A parabolic quantum dot with Rashba coupling in a magnetic field

An electron in the continuum plane has H = ½π² + 18r² + ½(σ_xπ_y − σ_yπ_x), with π = p + 1.75(−y, x) for a field B = 3.5, Pauli matrices σ and ħ = m = e = 1. Enclose E, the second level with J = L_z + σ_z/2 = −5/2.

Bounds, including intermediate ones, are rounded outwards (lower ones down, upper ones up). Relative gaps and percentages come from the printed numbers.

The Fock–Darwin frequencies are Ω = √(36 + 3.0625) = 6.25 and Ω ± B/2 = 8 and 4.5. With n₊ and n₋ circular quanta, L_z = n₊ − n₋ and the energy is 6.25 + 8n₊ + 4.5n₋. The coupling raises n₊ while turning ↑ to ↓, with the squared element (0.5·8)²(n₊ + 1)/6.25 = 2.56(n₊ + 1), and raises n₋ while turning ↓ to ↑, with 0.81(n₋ + 1). The sector is a chain with energies aᵢ and bonds bᵢ from i to i + 1:
i | n₊, n₋, spin | aᵢ | bᵢ²
0 | 0, 2, ↓ | 15.25 | 2.43
1 | 0, 3, ↑ | 19.75 | 2.56
2 | 1, 3, ↓ | 27.75 | 3.24
3 | 1, 4, ↑ | 32.25 | 5.12
4 | 2, 4, ↓ | 40.25 | 4.05
5 | 2, 5, ↑ | 44.75 | 7.68
6 | 3, 5, ↓ | 52.75 | 4.86
7 | 3, 6, ↑ | 57.25 | 10.24

Cutting the chain gives upper bounds. For lower bounds, Cauchy–Schwarz trades each bond b of the tail for shifts −w and −b²/w of its two sites. If the tail then stays above ε, there are at most as many levels below ε as negative pivots dᵢ = aᵢ − ε − bᵢ²/dᵢ₊₁.

Keep 3 sites, with w alternating between 0.27 and 0.26 from b₂ on. Site 3 becomes 32.25 − 0.26 − 3.24/0.27 ≥ 19.990, and site 4 becomes 40.25 − 0.27 − 5.12/0.26 ≥ 20.287. Every two sites these rise by 9.5 and 2.7. At ε = 19.930:
  d₂ = 7.82 − 0.27 ≈ 7.55
  d₁ = −0.18 − 2.56/7.55 ≈ −0.51907
  d₀ = −4.68 + 2.43/0.51907 ≈ 0.0014
With one negative pivot, E ≥ 19.930. The plain cut at ε = 19.941 has
  d₂ = 7.809
  d₁ = −0.191 − 2.56/7.809 ≈ −0.51883
  d₀ = −4.691 + 2.43/0.51883 ≈ −0.0074
With two negative pivots, E ≤ 19.941.

Keep 6 sites, with w alternating between 0.24 and 0.14 from b₅ on. Site 6 becomes 52.75 − 0.14 − 7.68/0.24 ≥ 20.610000000, and site 7 becomes 57.25 − 0.24 − 4.86/0.14 ≥ 22.295714285. Every two sites these rise by 1.8 and 6.7. At ε = 19.930193808:
  d₅ = 24.819806192 − 0.24 ≈ 24.57981
  d₄ = 20.319806192 − 4.05/24.57981 ≈ 20.1550368
  d₃ = 12.319806192 − 5.12/20.1550368 ≈ 12.065775398
  d₂ = 7.819806192 − 3.24/12.065775398 ≈ 7.55127807067
  d₁ = −0.180193808 − 2.56/7.55127807067 ≈ −0.519209266846
  d₀ = −4.680193808 + 2.43/0.519209266846 ≈ 0.0000000082
With one negative pivot, E ≥ 19.930193808. The plain cut at ε = 19.930193827 has
  d₅ = 24.819806173
  d₄ = 20.319806173 − 4.05/24.819806 ≈ 20.15663004
  d₃ = 12.319806173 − 5.12/20.15663004 ≈ 12.0657954584
  d₂ = 7.819806173 − 3.24/12.0657954584 ≈ 7.55127849812
  d₁ = −0.180193827 − 2.56/7.55127849812 ≈ −0.519209266655
  d₀ = −4.680193827 + 2.43/0.519209266655 ≈ −0.0000000091
With two negative pivots, E ≤ 19.930193827.

In exact arithmetic, with gaps relative to the oscillator energy 6.25:
sites | first w | lower | upper | relative gap | seconds
2 | 0.34 | 19.92 | 20.24 | 0.051 | 0.04
3 | 0.27 | 19.930 | 19.941 | 0.0018 | 0.05
4 | 0.26 | 19.93018 | 19.93041 | 3.7e-5 | 0.04
5 | 0.17 | 19.9301937 | 19.9301956 | 3.0e-7 | 0.04
6 | 0.24 | 19.930193808 | 19.930193827 | 3.0e-9 | 0.04

The eigenstate's weights on sites 0 to 5 are about 0.0959, 0.8644, 0.0388, 8.6e-4, 1.1e-5 and 7.3e-8 (uncertified). They give ⟨σ_z⟩ ≈ 0.731. Second-order perturbation theory from site 1 gives 19.75 + 2.43/4.5 − 2.56/8 ≈ 19.9700, which is above the best upper bound by 0.64% of 6.25.

The lowest level at six values of J:
J | without the coupling | lower | upper
3/2 | 14.25 | 13.65020 | 13.65021
1/2 | 6.25 | 5.93954 | 5.93955
−1/2 | 6.25 | 6.06909 | 6.06910
−3/2 | 10.75 | 10.40139 | 10.40140
−5/2 | 15.25 | 14.74437 | 14.74438
−7/2 | 19.75 | 19.09620 | 19.09621
Of these, J = 1/2 is the lowest. Any other J has n₊ ≥ 2 or n₋ ≥ 4, so its quanta carry at least 16. Completing squares with a share 0.15 of that energy absorbs the coupling, and leaves at least 6.25 + 0.85·16 + min(−0.32/0.15, −0.18/0.15) ≥ 17.716, so J = 1/2 is the ground state.